Gap of a frustration-free condensate with 3 modes

N bosons with annihilators a, b, c have the Hamiltonian H/N, where H = 3B₁†B₁ + 3B₂†B₂ + 2B₃†B₃ + 3B₄†B₄ + B₅†B₅ and
B₁ = 2a² − ab
B₂ = a² − ac
B₃ = a² − c²
B₄ = ab − bc
B₅ = bc − 2c²
Bound the least nonzero level Δ as N → ∞.

All bounds are rounded outwards (lower ones down, upper ones up). The percentage width comes from the printed bounds.

H is a sum of positive terms hᵢⱼ, one for each pair of particles. On monomials in the creation operators it acts by differentiation, and is an integer matrix. Two particles: H = [[34,−6,−3,0,−4], [−12,6,0,−3,0], [−6,0,3,0,0], [0,−3,0,4,−4], [−4,0,0,−2,12]] on a²,ab,ac,bc,c²; and H = 0 on any other pair. So a pair term has norm at most 37.485.

Upper bounds. A condensate φ on which every B vanishes has zero energy. Move one boson to an eigenvector of the weighted sum of ∇B∇Bᵀ/|φ|². That state is an eigenstate of H/N up to an error of order 1/√N, so each nonzero eigenvalue x is at least Δ. For example, by amplitudes a:b:c,
0:1:0 has [[6,0,−3], [0,0,0], [−3,0,4]], x(x² − 10x + 15) = 0, so Δ ≤ 5 − √10 ≤ 1.838.
1:2:1 has [[35,−6,−23], [−6,4,−2], [−23,−2,27]]/6, x(3x² − 33x + 52) = 0, so Δ ≤ (33 − √465)/6 ≤ 1.907.

Lower bounds. H² sums products of pair terms that coincide (≥ 0), share one particle (T) or are disjoint (R ≥ 0). If T + tR ≥ κH for n particles and some fixed t, averaging over the n-subsets of N particles gives T + tR(n − 3)/(N − 3) ≥ κH(N − 2)/(n − 2). For large N the left side is at most H², so Δ ≥ κ/(n − 2). For n = 3, κ is the least generalized eigenvalue away from the zero mode. On the class of connected states on which H acts:
a³,a²b,a²c,ab²,abc,ac²,b²c,bc²,c³: H = [[102,−12,−6,0,0,−4,0,0,0], [−36,46,0,−12,−6,0,0,−4,0], [−18,0,40,0,−6,−6,0,0,−12], [0,−12,0,12,0,0,−6,0,0], [0,−12,−12,0,13,−4,0,−6,0], [−12,0,−6,0,−2,18,0,0,0], [0,0,0,−6,0,0,8,−4,0], [0,−4,0,0,−3,0,−4,20,−12], [0,0,−4,0,0,0,0,−4,36]], T = [[7206,−1296,−606,144,90,−260,0,48,72], [−3888,1284,216,−216,−201,108,36,−44,48], [−1818,216,548,0,−66,−54,0,32,−360], [432,−216,0,90,36,0,−60,12,0], [540,−402,−132,72,162,−60,24,−114,36], [−780,108,−54,0,−30,194,0,12,0], [0,36,0,−60,12,0,50,−48,48], [144,−44,32,12,−57,12,−48,264,−480], [72,16,−120,0,6,0,16,−160,888]], κ = −4.194
That proves nothing.

Lower bounds on Δ as n grows. Knabe's version uses only the n-particle gap ε and the pair term's norm, and the other columns are κ/(n − 2):
n | largest matrix | gap ε of H ≥ | Knabe (ε − 37.485)/(n − 2) | t = 0 | t = 1 | t = 100 | seconds
3 | 9 | 5.879 | none | fails (≈ −4.2) | fails (≈ −4.2) | fails (≈ −4.2) | 0.01
4 | 14 | 7.27 | none | fails (≈ −3.1) | fails (≈ −2.7) | fails (≈ −0.26) | 0.02
5 | 20 | 8.184 | none | fails (≈ −2.6) | fails (≈ −2.0) | 0.0542 | 0.02
7 | 35 | 9.696 | none | fails (≈ −1.9) | fails (≈ −1.2) | 0.518 | 0.03
10 | 65 | 12.05 | none | fails (≈ −1.3) | fails (≈ −0.66) | 1.02 | 0.03
15 | 135 | 17.09 | none | fails (≈ −0.90) | fails (≈ −0.11) | 1.51 | 0.08
25 | 350 | 31.87 | none | fails (≈ −0.51) | 0.537 | 1.797 | 0.9

So 1.797 ≤ Δ ≤ 1.838, a width of 2.2% of the upper bound. A worst state (uncertified) at n = 25, t = 100 has mean composition 4:90:6%, against 0:100:0% for the best condensate above.